Bottom of the lowest band, from local energies, in a square lattice with plane group p4mm

A particle in the infinite continuum has H = −∇² + V, where

V = −C₁ + C₂
C₁ = cos x + cos y
C₂ = cos 2x cos 2y

Lengths are in units of a/2π and energies of (2πħ/a)²/2m, for a square of side a. Reciprocal vectors G = (h, j) have integer entries, and |G|² = h² + j². Bound the least energy E₀, which is measured from V's mean.

Bounds are rounded outwards (lower ones down, upper ones up). Percentages come from the printed numbers.

Term by term V ≥ −(1×2 + 1×1) = −3, and subdividing the cell proves V ≥ v = −2.13. To improve on E₀ ≥ −2.13, write H = (∇ + ∇S)†·(∇ + ∇S) + ε, with S real and periodic. Here ε = V + ∇²S − |∇S|² is the local energy of exp(−S). The first term is nonnegative and annihilates exp(−S), so min ε ≤ E₀ ≤ max ε (Barta).

Build S from C₁ and C₂. Each symmetrized wave C below has −∇²C = tC, so its coefficient in ∇Cᵢ·∇Cⱼ is that in CᵢCⱼ times (tᵢ + tⱼ − t)/2.

wave | t | size at most
C₁ | 1 | 2
C₂ | 8 | 1
C₃ = cos x cos y | 2 | 1
C₄ = cos 2x + cos 2y | 4 | 2
C₅ = cos 2x cos y + cos x cos 2y | 5 | 2
C₆ = cos 3x cos 2y + cos 2x cos 3y | 13 | 2
C₇ = cos 4x + cos 4y | 16 | 2
C₈ = cos 4x cos 4y | 32 | 1

C₁² = 1 + 2 C₃ + (1/2) C₄, so |∇C₁|² = 1 − (1/2) C₄
C₁C₂ = (1/2) C₅ + (1/2) C₆, so ∇C₁·∇C₂ = C₅ − C₆
C₂² = 1/4 + (1/4) C₇ + (1/4) C₈, so |∇C₂|² = 2 − 2 C₈

For S = s₁C₁ + s₂C₂, ε has mean −s₁² − 2 s₂², and its terms include C₁ times −1 − s₁ and C₂ times 1 − 8 s₂.

The coefficients −1 and 0.125 would make ∇²S cancel V. Tuned for a term-by-term estimate, S = −0.26 C₁ + 0.12 C₂ gives
ε = −0.0964 − 0.74 C₁ + 0.04 C₂ + 0.0338 C₄ + 0.0624 C₅ − 0.0624 C₆ + 0.0288 C₈.
The waves add up to at most 1.8660 in size, so E₀ ≥ −1.963.

Tuned for the true minimum, S = −0.45 C₁ + 0.1 C₂ gives
ε = −0.2225 − 0.55 C₁ + 0.2 C₂ + 0.10125 C₄ + 0.09 C₅ − 0.09 C₆ + 0.02 C₈.
At (0, π/2), ε ≈ −0.953, and subdivision proves −0.998 ≤ ε ≤ 1.31 everywhere.

Since min ε is concave in S, it can be maximized numerically, and then proved by subdivision. The listed waves join S in order of their terms' sizes in the last ε above. The shortfall is measured from the upper end of −0.761359 ≤ E₀ ≤ −0.761358, which Ritz's method and a Schur complement give in 493 fully symmetric functions (the ground state is positive, so it has that symmetry).

waves in S | rounded coefficients of C₁, C₂ | E₀ ≥ | relative shortfall | time
C₁ and C₂ | −0.45, 0.11 | −0.996 | 31% | 10 ms
+ C₄, C₅ | −0.64, 0.063 | −0.866 | 14% | 49 ms
+ C₃, C₆, C₇, C₈ | −0.77, 0.11 | −0.814 | 6.9% | 73 ms
+ 8 more from the previous row's ε | −0.82, 0.10 | −0.7712 | 1.3% | 0.4 s
+ 16 more from the previous row's ε | −0.84, 0.11 | −0.76181 | 0.059% | 5.3 s

Second-order perturbation theory gives −1²×1/1 − 1²×(1/4)/8 ≈ −1.031, which is provably too low, by about 35% of |E₀|.

Scale V by λ, and compare the first row's bound and relative shortfall with those of the Schur complement on the 6 functions of least t, which lowers λV among the rest to a floor proved afresh for each λ. Barta's bounds use the unrounded coefficients.

λ | E₀ at most | floor of λV | rounded coefficients in S | Barta | Schur
0.25 | −0.0627506 | −0.532 | −0.24, 0.027 | −0.1147 (83%) | −0.0627523 (0.0027%)
1 | −0.761358 | −2.13 | −0.45, 0.11 | −0.996 (31%) | −0.76211 (0.099%)
4 | −5.03 | −8.51 | −0.85, 0.36 | −5.39 (7.2%) | −5.14 (2.2%)
16 | −24.6 | −34.1 | −1.5, 1.0 | −26.0 (5.7%) | −31.4 (28%)

Barta's bound is the higher only at λ = 16.